Can HeH₄⁵⁺ as a centred square hold together at any size?

Nucleus 1 (charge 2) is at (0,0,0); nuclei 2–5 (charge 1) are at height z = 0, a from the z axis, at azimuths 0°, 90°, 180° and 270°. They are held fixed. An electron in ℝ³, at distances r₁, …, r₅ from them, has H = −½Δ − 2/r₁ − 1/r₂ − 1/r₃ − 1/r₄ − 1/r₅ in atomic units. Does its ground energy E(a), plus the nuclear repulsion, ever fall below He⁺'s −2? If the charges are multiplied by t, below which t* does some size fall under the scaled atom's −2t²?

Bounds are rounded outwards (lower ones down, upper ones up), with coefficients of −1/a² rounded up and sizes after "up to" rounded down. The gap comes from the printed bounds.

The point group D₄h makes the sites within {2–5} equivalent. The repulsion is u/a with u = 8/1 + 4/1.41 + 2/2, which with exact distances is between 11.8 and 11.9. So HeH₄⁵⁺ can be bound only where B = a(−2 − E) exceeds u.

Large a. For any vector field F, ‖∇ψ + Fψ‖² ≥ 0 shows that E is above the least value of W = potential + ½div F − ½F². Take F radial, of size Z(1 − r²/(0.5a)²), within 0.5a of each nucleus Z, and zero elsewhere. There the other charges Z′, at distances xa, attract by at most Φ/a + Gr/a², with Φ = Σ Z′/x and G = Σ Z′/(x(x − 0.5)). So W ≥ −Z²/2 − Φ/a − Gr/a² + (Z²r²/2 − 2Zr)/(0.5a)². Minimizing over r leaves −Z²/2 − Φ/a − (2 + 0.25G/Z)²/(0.5a²). Outside, W is harmonic, and it jumps up on leaving a sphere, so it is no lower. With exact distances and Φ and G rounded up, E is above the least of these:
site 1: Φ = 4/1 ≈ 4 and G = 4/(1×0.5) ≈ 8, giving −2 − 4/a − 18/a²;
site 2: Φ = 2/1 + 2/1.41 + 1/2 ≈ 3.92 and G = 2/(1×0.5) + 2/(1.41×0.914) + 1/(2×1.5) ≈ 5.89, giving −0.5 − 3.92/a − 24.2/a².

Small a. E rises with a (Lieb–Simon) from the united atom's −18, so B ≤ u up to a = 11.8/16 ≥ 0.73. Birman–Schwinger floors carry that on. They keep 2 shells of Sturmians a site, and overstate the attraction by giving all later shells the next one's strength, 1/3:
E(0.73) ≥ −7.31 covers a ≤ 11.8/5.31, so up to 2.2.
E(2.2) ≥ −5.56 covers a ≤ 11.8/3.56, so up to 3.3.
From 3.3 on, the large-a formula gives B ≤ 9.5 ≤ 11.8. So no size of this HeH₄⁵⁺ is bound. With 1 shell the steps only get to 1.9. It takes 2 steps with 2 shells (10 ms) and 2 steps with 3 shells (20 ms).

Charges times t, at size a/t, have t² times the energy and t³ times the repulsion, so t* = sup B/u. (Below it the cluster beats one atom and bare nuclei, though it may still break up in other ways.) The floors below use 20 shells, or where starred Neumann bracketing with a sphere around each nucleus. Between rows E rises, and a²E lies above its chord, being a minimum of functions linear in a. That gives a ceiling on B throughout the stretch from the row before. The last column, from Gaussians, is uncertified.
a | E ≥ | B ≤ | B ≤, throughout | B ≈
0.25 | −12.01 | 2.51 | 3.01 | 2.50
0.5 | −8.726 | 3.37 | 3.37 | 3.36
0.75 | −6.976 | 3.74 | 3.74 | 3.73
1 | −5.900 | 3.90 | 3.90 | 3.90
1.25 | −5.179 | 3.98 | 3.98 | 3.97
1.5 | −4.669 | 4.01 | 4.02 | 4.00
2 | −4.009 | 4.02 | 4.09 | 4.01
2.5 | −3.608 | 4.02 | 4.08 | 4.01
3 | −3.343 | 4.03 | 4.08 | 4.00
4 | −3.016 | 4.07 | 4.20 | 4.00
5 | −2.824 | 4.12 | 4.21 | 4.00
6 | −2.699 | 4.20 | 4.26 | 4.00
7.5 | −2.581 | 4.36 | 4.46 | 4.00
10 | −2.477 | 4.77 | 4.97 | 4.00
12.5 | −2.429* | 5.37 | 5.44 | 4.00
Beyond 12.5, the large-a formula gives B ≤ 5.44. As a → ∞, He⁺'s 1s orbital takes B to its Φ, at least 4. The ceiling 5.44 comes from 10 ≤ a ≤ 12.5, where B is really about 4.00, so most of the slack there is in the floors. So 4/11.9 ≤ t* ≤ 5.44/11.8, or t* is in [0.336, 0.462], a gap of 38% of the lower end.